Quantum Max Cut on a graph with 9 vertices and 17 edges

On 9 qubits, hᵢⱼ = (1 − SWAPᵢⱼ)/2 projects on a singlet. Bound the top eigenvalue λ of Σ hᵢⱼ over the 17 edges 1–2, 2–3, 2–5, 2–7, 2–8, 2–9, 3–4, 3–6, 4–5, 4–6, 4–7, 4–8, 4–9, 5–6, 6–7, 6–8, 6–9.

Bounds are rounded outwards (lower ones down, upper ones up). Percentages come from the printed bounds, and the share of λ that the cut achieves is rounded down.

Any state's score bounds λ from below. A maximum cut, {1,3,5,7,8,9} | {2,4,6}, misses 4–6, and scores 16/2 as a product state. Singlets on the matching 2–9, 3–6, 4–5 leave 1/4 on the other edges, and score 3 + 14/4 = 6.5.

From above, a star of d edges has Σh ≤ (d+1)/2, so the positive parts of 2⟨h⟩ − 1 form a fractional matching. Its dual, yᵢ + yⱼ ≥ 1 with y = 1 on {2,4,6} (0 elsewhere), gives λ ≤ (17 + 3)/2 = 10.

Squares of Hermitian operators are nonnegative, and expand by h² = h and {hᵢⱼ, hᵢₖ} = (hᵢⱼ + hᵢₖ − hⱼₖ)/2. Images are under the 240 symmetries generated by (8 9), (7 8), (5 7), (4 6) and (3 5).
  (7 − 2(h₁₂ + h₂₃ + h₂₅ + h₂₇ + h₂₈ + h₂₉))² ≤ 49 − 14(h₁₂ + h₂₃ + h₂₅ + h₂₇ + h₂₈ + h₂₉) (non-edges dropped), weight 3
  (3 − (h₃₄ + h₄₅ + h₄₇ + h₄₈ + h₄₉) − 2h₄₆)² ≤ 9 − 2(h₃₄ + h₄₅ + h₄₇ + h₄₈ + h₄₉) − 3h₄₆ − (h₃₆ + h₅₆ + h₆₇ + h₆₈ + h₆₉) (non-edges dropped), weight 14, 2 images
The weighted sum is ≥ 0, with constant 3×49 + 2×14×9 = 399. Dropping non-edges, each coefficient of −h should reach 42:
  1–2: 3×14 = 42
  2–3, 2–5, 2–7, 2–8, 2–9: 3×14 = 42
  10 edges like 3–4: 14×2 + 14×1 = 42
  4–6: 2×14×3 = 84
So λ ≤ 399/42 = 9.5.

Diagonalization certifies 9.46995 ≤ λ ≤ 9.46996. Measured from the lower end, the stars are 5.6% off and these squares 0.32%. At level k of a hierarchy, a semidefinite program finds the best sum of squares of degree-k polynomials in Paulis or swaps:
  Pauli level 1 (8 moments): λ ≤ 15.5001, 64% off
  swap level 1 (29 moments): λ ≤ 9.47003, <0.001% off
  Pauli level 2 (29 moments): λ ≤ 9.46997, <0.001% off
  swap level 1 plus products of two edges (42 moments, 0.1 s): λ ≤ 9.46996, <0.001% off

Total spin 9/2 scores 0. For each lower total spin S, the top eigenvalue, and its bound from swap level 1 with ⟨hS²⟩ = S(S+1)⟨h⟩ imposed:
  S = 7/2, irrep [8,1], dimension 9 − 1 = 8: x/2 ≈ 4.157, where x³ − 15x² + 61x − 45 = 0; bound 4.157
  S = 5/2, irrep [7,2], dimension 36 − 9 = 27: x/2 ≈ 7.305, where x⁴ − 40x³ + 576x² − 3516x + 7600 = 0; bound 7.309
  S = 3/2, irrep [6,3], dimension 84 − 36 = 48: x/2 ≈ 9.470, where x³ − 45x² + 661x − 3171 = 0; bound 9.470
  S = 1/2, irrep [5,4], dimension 126 − 84 = 42: 9; bound 9.001
Only S = 3/2 has a bound reaching λ.

By the printed squares alone, the cut achieves 8/9.5 ≥ 84.2% of λ.